Density-matrix bounds for nitrosyl fluoride (FNO) as F–N–O bends, (6e, 6o)

The model geometry is Cs, with these bond lengths in Å: N–F 1.45; N–O 1.14. Angle: O–N–F 111°. From there the angle F–N–O is set to θ = 90°, 105°, 120°, 135°, 150°, 165° and 180°. At each point H is the Coulomb Hamiltonian of 6 electrons in the 6 natural orbitals of a ¹A′ CASSCF/cc-pVDZ solution, with 9 inner orbitals (8 a′, 1 a″) kept full. This finite model is defined by its integrals in double precision, and its lower bounds say nothing about the continuum.

Orbitals at 105° (Cs labels; main atomic weights):
1 (a′): σ(N–O); O 2p 55%, N 2p 40%
2 (a′): σ(N–F); F 2p 65%, N 2p 33%
3 (a″): π(N–O); O 2p 58%, N 2p 41%
4 (a″): π*(N–O); N 2p 55%, O 2p 41%
5 (a′): σ*(N–F); N 2p 50%, F 2p 29%
6 (a′): σ*(N–O); N 2p 36%, O 2p 29%

E(θ) is H's lowest singlet eigenvalue, in millihartree (mEh) from −228.630 hartree. The correlation energy will mean its depth below Φ, the closed-shell determinant of these orbitals with most weight in that state (or the lowest, where none has any). How do the lower bounds hold up along this path, and do MP2 or coupled cluster fall below them?

Energy bounds are rounded outwards (lower ones down, upper ones up), and MP2, CCSD and CCSD(T) energies towards E. The bounds' gaps, and the percentages that follow, come from the printed numbers.

⟨H⟩ is linear in the one- and two-electron density matrices (the moments), so its minimum under conditions that every state obeys is a lower bound, here certified in interval arithmetic. The minimizing moments are called the optimum. With annihilators a, occupations n = a†a and their total N, ⟨B†B⟩ ≥ 0 for any linear combination B of monomials aa (D), a†a† (Q) or a†a (G). For aaa (T1) or a†aa (T2), the three-electron terms cancel in ⟨B†B + BB†⟩ ≥ 0. The moments are spin-invariant, and obey the sum rules ⟨X(N − 6)⟩ = ⟨XS_z⟩ = 0 for X = 1 or a†a.

Full CI gives the trial state Ψ (¹A′), which is numerically exact, so the gaps below are the lower bounds' own slack.
θ | natural occupations | weight of Φ | correlation energy | E ≤
90° | 1.98 1.94 1.92 0.08 0.06 0.02 | 0.92 | 133 | −92.955
105° | 1.98 1.95 1.93 0.07 0.05 0.02 | 0.93 | 129 | −128.834
120° | 1.98 1.94 1.93 0.07 0.06 0.02 | 0.93 | 129 | −121.630
135° | 1.98 1.93 1.93 0.07 0.07 0.02 | 0.92 | 132 | −87.866
150° | 1.97 1.93 1.91 0.09 0.07 0.02 | 0.91 | 138 | −34.337
165° | 1.97 1.93 1.85 0.16 0.07 0.02 | 0.88 | 149 | 33.967
180° | 1.98 1.93 1.00 1.00 0.07 0.02 | < 0.01 | 320 | 99.413
At 180°, Φ's low weight depends on the choice of orbitals: Ψ's leading configuration has two open shells, and mixing those gives a closed-shell determinant with at least half that configuration's weight.
At 180°, Φ is a poor reference. It may lie well above the Hartree–Fock determinant, which would make the relative gaps there look smaller.

Lower bounds, with each gap as a share of the correlation energy:
θ | DQ | DQG | DQG+T1 | DQG+T1+T2
90° | −451 (269%) | −98.16 (3.9%) | −94.96 (1.5%) | −93.264 (0.23%)
105° | −453 (251%) | −133.76 (3.8%) | −130.582 (1.4%) | −129.096 (0.20%)
120° | −421 (232%) | −126.32 (3.6%) | −123.252 (1.3%) | −121.875 (0.19%)
135° | −364 (209%) | −92.38 (3.4%) | −89.532 (1.3%) | −88.126 (0.20%)
150° | −290 (185%) | −39.00 (3.4%) | −36.251 (1.4%) | −34.661 (0.23%)
165° | −220 (170%) | 28.74 (3.5%) | 31.52 (1.6%) | 33.522 (0.30%)
180° | −188 (90%) | 91.56 (2.5%) | 96.82 (0.81%) | 99.010 (0.13%)
mean seconds | 0.05 | 0.08 | 0.1 | 0.6

Next is the DQG optimum, uncertified. An eigenvalue is the least value of a condition's mean square over B with coefficients of norm 1 (– if above −10⁻⁵).
θ | DQG gap | largest difference from Ψ's occupations | T1 eigenvalue | T2 eigenvalue | gap closed by T1
90° | 5.205 | 0.0075 | −0.0055 | −0.0089 | 61%
105° | 4.926 | 0.0070 | −0.0057 | −0.0087 | 65%
120° | 4.69 | 0.0073 | −0.0050 | −0.0073 | 65%
135° | 4.514 | 0.0077 | −0.0047 | −0.0064 | 63%
150° | 4.663 | 0.0081 | −0.0057 | −0.0074 | 59%
165° | 5.227 | 0.0092 | −0.0067 | −0.010 | 53%
180° | 7.853 | 0.0068 | −0.011 | −0.019 | 67%

At 105°, Ψ has the leading weights |222000⟩ 0.927, |220200⟩ 0.029, |202020⟩ 0.024 (digits are occupations of that point's natural orbitals, in order). The DQG optimum violates T2, for example on orbitals 2 [σ(N–F)], 3 [π(N–O)], 4 [π*(N–O)] and 5 [σ*(N–F)]. Take B₁ = a†₂↓a₃↓a₃↑ and B₂ = a†₅↑a₄↑a₃↑ (braces are anticommutators).
rounded mean of | Ψ | DQG
{B₁†, B₁} = (1−n₂↓)n₃↑n₃↓ + n₂↓(1−n₃↑)(1−n₃↓) = n₂↓ − n₂↓n₃↑ − n₂↓n₃↓ + n₃↑n₃↓ | 0.0551 | 0.0560
{B₂†, B₂} = n₃↑n₄↑(1−n₅↑) + (1−n₃↑)(1−n₄↑)n₅↑ | 0.0009 | −0.0008
{B₁†, B₂} = [n₃↑ + (1−n₃↑)]a†₃↓a†₅↑a₄↑a₂↓ = a†₃↓a†₅↑a₄↑a₂↓ | 0.0042 | 0.0111
The last column's −0.0008 for B₂ is already impossible, and the cross term makes it worse. For B = B₁ − 3B₂, ⟨B†B + BB†⟩ = 0.0560 − 9×0.0008 − 6×0.0111 = −0.0178, against 0.0380 in Ψ. Alone, this 2×2 block gives E ≥ −133.56, closing 4.1% of the gap.

That optimum also violates T1, for example on orbitals 2 [σ(N–F)], 3 [π(N–O)], 4 [π*(N–O)] and 5 [σ*(N–F)]. Take B₁ = a₅↑a₃↓a₃↑ and B₂ = a₄↑a₃↑a₂↓.
rounded mean of | Ψ | DQG
{B₁†, B₁} = n₃↑n₃↓n₅↑ + (1−n₃↑)(1−n₃↓)(1−n₅↑) = 1 − n₃↑ − n₃↓ − n₅↑ + n₃↑n₃↓ + n₃↑n₅↑ + n₃↓n₅↑ | 0.0551 | 0.0568
{B₂†, B₂} = n₂↓n₃↑n₄↑ + (1−n₂↓)(1−n₃↑)(1−n₄↑) | 0.0008 | −0.0003
{B₁†, B₂} = −[n₃↑ + (1−n₃↑)]a†₃↓a†₅↑a₄↑a₂↓ = −a†₃↓a†₅↑a₄↑a₂↓ | −0.0042 | −0.0111
The last column's −0.0003 for B₂ is already impossible, and the cross term makes it worse. For B = B₁ + 4B₂, ⟨B†B + BB†⟩ = 0.0568 − 16×0.0003 − 8×0.0111 = −0.0368, against 0.0343 in Ψ. Alone, this 2×2 block gives E ≥ −133.64, closing 2.4% of the gap.

At 180°, where the DQG gap is largest in mEh, Ψ has the leading weights |221100⟩ 0.955, |201120⟩ 0.026, |111111⟩ 0.010. The DQG optimum violates T1, for example on orbitals 3, 5 [π*(N–O)]. For B = a₅↑a₃↓a₃↑, {B†, B} = n₃↑n₃↓n₅↑ + (1−n₃↑)(1−n₃↓)(1−n₅↑) = 1 − n₃↑ − n₃↓ − n₅↑ + n₃↑n₃↓ + n₃↑n₅↑ + n₃↓n₅↑ has the rounded mean 0.000 in Ψ, but −0.005 in that optimum. Alone, this inequality gives E ≥ 91.63, closing 0.9% of the gap.

That optimum also violates T2, for example on orbitals 2 [π(N–O)], 4 [σ*(N–F)] and 5 [π*(N–O)]. Take B₁ = a†₄↓a₅↑a₂↓ and B₂ = a†₄↑a₅↑a₂↑.
rounded mean of | Ψ | DQG
{B₁†, B₁} = n₂↓(1−n₄↓)n₅↑ + (1−n₂↓)n₄↓(1−n₅↑) = n₄↓ − n₂↓n₄↓ + n₂↓n₅↑ − n₄↓n₅↑ | 0.006 | 0.000
{B₂†, B₂} = n₂↑(1−n₄↑)n₅↑ + (1−n₂↑)n₄↑(1−n₅↑) | 0.001 | 0.000
{B₁†, B₂} = −[n₅↑ + (1−n₅↑)]a†₂↓a†₄↑a₄↓a₂↑ = −a†₂↓a†₄↑a₄↓a₂↑ | 0.000 | −0.005
In the last column B₁ has a mean square of about zero, which by Cauchy–Schwarz leaves no room for such a cross term. For B = B₁ + B₂, ⟨B†B + BB†⟩ = 0.000 + 0.000 − 2×0.005 = −0.010, against 0.007 in Ψ. Alone, this 2×2 block gives E ≥ 91.63, closing 0.9% of the gap.

MP2, CCSD (iterated from the CISD amplitudes) and CCSD(T) are floating-point values for the same H, on the restricted Hartree–Fock solution that Φ relaxes to. A – means that the method was not run, the reference being too poor, or did not converge.
θ | HOMO–LUMO gap (hartree) | MP2 | CCSD | CCSD(T)
90° | 0.86 | −66.2 | −92.21 | −92.52
105° | 0.87 | −101.9 | −128.17 | −128.44
120° | 0.88 | −93.7 | −120.97 | −121.24
135° | 0.87 | −57.8 | −87.09 | −87.45
150° | 0.81 | −0.6 | −33.24 | −33.85
165° | 0.66 | 74.9 | 35.83 | 34.58
180° | – | – | – | –
All the values shown lie above the upper bounds, and so above E.

One point's lower bound and another's upper bound enclose E(180°) − E(105°), which the trial energies put at 228.247.
conditions | at least | at most | width over that
DQG | 91.56 − (−128.834) = 220.394 | 99.413 − (−133.76) = 233.173 | 5.6%
DQG+T1 | 96.82 − (−128.834) = 225.654 | 99.413 − (−130.582) = 229.995 | 1.9%
DQG+T1+T2 | 99.010 − (−128.834) = 227.844 | 99.413 − (−129.096) = 228.509 | 0.29%
DQG proves that 105° is the lowest of these points in this orbital space, whereas DQ cannot rule out 90°, 120°, 135°, 150°, 165° or 180°.